How much charge puts BLi⁷⁺'s 3dδ level at −3.125?

An electron in ℝ³ has H = −½Δ − λ(5/r_A + 3/r_B) in atomic units, with A and B fixed 0.8 apart. 3dδ is the lowest level with axial angular momentum 2. We enclose the coupling λ at which its energy is −3.125.

Bounds are rounded outwards (lower ones down, upper ones up), and the denominator ⟨P·WP⟩ is rounded down. Gaps come from the printed bounds.

Put ξ = (r_A+r_B)/0.8, η = (r_B−r_A)/0.8 and ψ = (x+iy)²e^(−ξ)P(ξ,η), with AB along z. Times 2r_Ar_B, the equation becomes LP = λWP, with W = 6.4ξ + 1.6η ≥ 4.8 and
LP = −(ξ²−1)(P_ξξ − 2P_ξ) − 6ξ(P_ξ − P) − (1−η²)(P_ηη − P) + 6ηP_η.
L is symmetric for the weight [(ξ²−1)(1−η²)]²e^(−2ξ), under which ξ and η are independent, with ⟨ξ⟩ = 77/26, ⟨ξ²⟩ = 257/26, ⟨ξ³⟩ = 1927/52, ⟨ξ⁴⟩ = 2017/13, ⟨η²⟩ = 1/7, ⟨η⁴⟩ = 1/21, ⟨η⁶⟩ = 5/231 and ⟨η⁸⟩ = 5/429.

λ is the lowest eigenvalue of this problem, and Temple's bound needs a floor ρ under the second. The values of 1/λ are the eigenvalues of the attraction relative to −½Δ + 3.125. For one charge Z they are (2/5)Z times 1/3 (once), 1/4, 1/5, …, from hydrogen's levels at m = 2. By Weyl's inequality, the sum's second is at most A's second plus B's first. So 1/λ₂ ≤ (2)(1/4) + (6/5)(1/3), and ρ = 10/9 will do. Adding the two top ones already gives λ ≥ 15/16.

L acts as
L(1) = 1 + 6ξ − η²,
L(η) = 7η + 6ξη − η³,
L(ξ) = −2 − 5ξ + 8ξ² − ξη²,
L(η²) = −2 + 15η² + 6ξη² − η⁴,
so P = 25 + ξ + 7η + 3η² has LP = 17 + 145ξ + 49η + 8ξ² + 42ξη + 20η² + 17ξη² − 7η³ − 3η⁴ and WP = 160ξ + 40η + 6.4ξ² + 46.4ξη + 11.2η² + 19.2ξη² + 4.8η³.
Then ⟨P·LP⟩/⟨P·WP⟩ ≈ 15603.41/15940.25, the mean, is between 0.97886 and 0.97887, so λ ≤ 0.97887. The residual f = LP − 0.98WP is
17 − 11.8ξ + 9.8η + 1.728ξ² − 3.472ξη + 9.024η² − 1.816ξη² − 11.704η³ − 3η⁴.
Averaged over η, f² is about 336.546 − 444.249ξ + 209.955ξ² − 41.6774ξ³ + 2.98598ξ⁴, and its exact coefficients give ⟨f²⟩ ≤ 15.1. The variance is at most ⟨f²/W⟩/⟨P·WP⟩, and W ≥ 4.8 puts that under 15.1/(4.8×15940.25) ≤ 0.000198. Temple's bound, mean − variance/(ρ − mean), is λ ≥ 0.97886 − 0.000198/(10/9 − 0.97887) ≥ 0.9773.

Goerisch's device recovers what W ≥ 4.8 wastes: for any polynomial w, ⟨f²/W⟩ ≤ 2⟨fw⟩ − ⟨Ww²⟩ + ⟨(f−Ww)²⟩/4.8. From 3.15 at w = 0, the best w of degrees (0,1) in ξ and η gives 2.40 (λ ≥ 0.97772), (1,2) gives 1.77 (λ ≥ 0.97802), (1,4) gives 1.65 (λ ≥ 0.97807), (2,6) gives 0.893 (λ ≥ 0.97843) and (4,8) gives 0.683 (λ ≥ 0.97853).

At w = 0, dropping any term but the 25 from 25 + ξ + 7η + 3η² leaves [0.950, 0.983] without 7η, [0.9723, 0.9794] without ξ and [0.9735, 0.9791] without 3η².

Lehmann's method maximizes Temple's bound over all P of given degrees in ξ and η, still with ρ = 10/9. The small w has the same degrees as P, and the large w, which the gap refers to, one more in ξ and two more in η. Each row raises whichever degree turns out to help more.
degrees | λ ≥ (small w) | λ ≥ (large w) | λ ≤ | gap/λ | time
(0,0) | 0.943 | 0.970 | 0.983 | 1.3% | 1 ms
(0,1) | 0.9695 | 0.9758 | 0.9796 | 0.39% | 2 ms
(1,1) | 0.9746 | 0.9775 | 0.9791 | 0.16% | 4 ms
(1,2) | 0.97811 | 0.97850 | 0.97884 | 0.035% | 7 ms
(2,2) | 0.978604 | 0.978720 | 0.978802 | 0.0084% | 10 ms
(3,2) | 0.978690 | 0.978760 | 0.978799 | 0.0040% | 20 ms
(3,3) | 0.978768 | 0.978781 | 0.978796 | 0.0015% | 40 ms
(4,3) | 0.9787870 | 0.9787912 | 0.9787953 | 0.00042% | 70 ms
(5,3) | 0.9787915 | 0.9787936 | 0.9787952 | 0.00016% | 0.1 s

By scaling, charges 5 and 3 at the distance 0.8λ have the energy (−3.125)/λ². By the virial theorem, distance times energy falls as they part, so BLi⁷⁺ at 0.8 has 3dδ below (−3.125)/0.978796 ≤ −3.192.